The monomer–dimer gas on the simple cubic lattice with two types of bond

The infinite simple cubic lattice has sites A and B in each cell (r₁,r₂,r₃). With a bare letter meaning cell 0, the bonds of type 1 are the translates of A–A(0,0,1), A–B, A–B(−1,0,0) and B–B(0,1,0); those of type 2 are the translates of A–A(0,1,0) and B–B(0,0,1). Dimers cover bonds, no two sharing a site, with activity 2z on type 1 and z on type 2, where z = 1/2. Bound the pressure p = lim (ln Z)/N per site.

Bounds are rounded outwards (lower ones down, upper ones up). Gaps and percentages come from the printed numbers.

By Heilmann–Lieb the matching polynomial's roots are real, with squares x ≤ 4×9 = 36, as a path continues along bonds of total weight at most 9. So p is the mean of g(x) = ½ ln(1 + (1/2)x), whose derivatives alternate in sign. By Godsil, ⟨xᵏ⟩ counts closed walks of length 2k on the tree of self-avoiding paths, each outward step weighted by its activity over z.

From any site, the paths of 1, 2, … steps weigh 10, 82, 674, 5378, 43122, and the closed walks of 2, 4, … steps 10, 10² + 4×2×8 + 2×9 = 182, 10³ + 2×10×82 + 4×2×8² + 2×9² + 674 = 3988, then 95846 and 2435100.
With six rings of 4 bonds per cell, of total weight 40, the mean first departs from that on the tree of all non-reversing paths at k = 4: 96006 − 8×40/2 = 95846.

For k = 0, 1, …, the moments mₖ = ⟨xᵏ⟩ begin 1, 10, 182, 3988, 95846, 2435100, 64205324, 1738381480. The means of (36 − x)xᵏ begin 26, 178, 2564, 47722, 1015356, 23458276.

A Gauss, Radau or Lobatto rule replaces the spectrum by a few weighted nodes with the same moments up to order K, fixing none, one or both ends of x's range as nodes. The others are the roots of a polynomial that is orthogonal under the weight which vanishes at those ends. The rule integrates a Hermite interpolant of g, whose remainder has one sign, so rules with a node at 0 give lower bounds and the others upper bounds.
K = 1: Lobatto gives (13/18) g(0) + (5/18) g(36), so p ≥ 0.408.
   Gauss gives g(10), so p ≤ 0.896.
K = 2: Radau gives (41/91) g(0) + (50/91) g(91/5), so p ≥ 0.635.
   Radau gives (338/379) g(89/13) + (41/379) g(36) ≈ 0.6630 + 0.1593, so p ≤ 0.823.
K = 3: Lobatto gives 0.3790 g(0) + 0.572214 g(1282/89) + 0.04882 g(36) ≈ 0 + 0.60209 + 0.07187, so p ≥ 0.673.
   Gauss, from the roots of 41x² − 1084x + 3378, gives 0.6675 g(3.609) + 0.3325 g(22.83) ≈ 0.344 + 0.419, so p ≤ 0.763.
K = 4: Radau, from the roots of 563x² − 19387x + 128319, gives 0.2877 g(0) + 0.4929 g(8.940) + 0.21939 g(25.496) ≈ 0 + 0.419 + 0.287, so p ≥ 0.706.
   Radau, from the roots of 583x² − 13073x + 32007, gives 0.5947 g(2.797) + 0.3820 g(19.63) + 0.02329 g(36) ≈ 0.2601 + 0.4548 + 0.0343, so p ≤ 0.750.
K = 5: Lobatto, from the roots of 96021x² − 2918708x + 16299175, gives 0.2564 g(0) + 0.46446 g(7.3726) + 0.2677 g(23.02) + 0.01146 g(36) ≈ 0 + 0.3587 + 0.3382 + 0.0169, so p ≥ 0.713.
   Gauss, from the roots of 22149x³ − 941350x² + 9771413x − 14718642, gives 0.479883 g(1.8077) + 0.366525 g(13.537) + 0.153592 g(27.157) ≈ 0.154 + 0.376 + 0.206, so p ≤ 0.736.

Gaps are relative to the last row's midpoint, p ≈ 0.726, and K = 9 is skipped.
K | p ≥ | p ≤ | gap/p
6 | 0.721 | 0.733 | 1.7%
7 | 0.7228 | 0.7292 | 0.88%
8 | 0.7248 | 0.7282 | 0.47%
10 | 0.7258 | 0.7270 | 0.17%
11 | 0.72604 | 0.72662 | 0.080%
These rules and 11 exact moments took 2 s. The Mayer series begins 5/2 − 91/8 + 997/12 − 47923/64 ≈ −674.6, with growing terms. At K = 8, knowing only x ≤ 72 gives p ≤ 0.7287, and having no ceiling p ≤ 0.7292, which multiply the gap by 1.1 and 1.3.

The covered share of the sites is ρ = ⟨zx/(1 + zx)⟩. Its derivatives in x alternate too, and the rules without the top node are Padé approximants. These are the first few.
ρ ≤ 10z/(1 + 10z) ≤ 0.8334
ρ ≥ 50z/(5 + 91z) ≥ 0.4950
ρ ≤ (410z + 3378z²)/(41 + 1084z + 3378z²) ≤ 0.7353
ρ ≥ (5630z + 91404z²)/(563 + 19387z + 128319z²) ≥ 0.6062
ρ ≤ (221490z + 5382382z² + 14718642z³)/(22149 + 941350z + 9771413z² + 14718642z³) ≤ 0.6903
K = 11 gives 0.6590 ≤ ρ ≤ 0.6625. The Bethe approximation, which ignores rings, gives p ≈ 0.72566, and that lies 0.052% of p below the lower bound.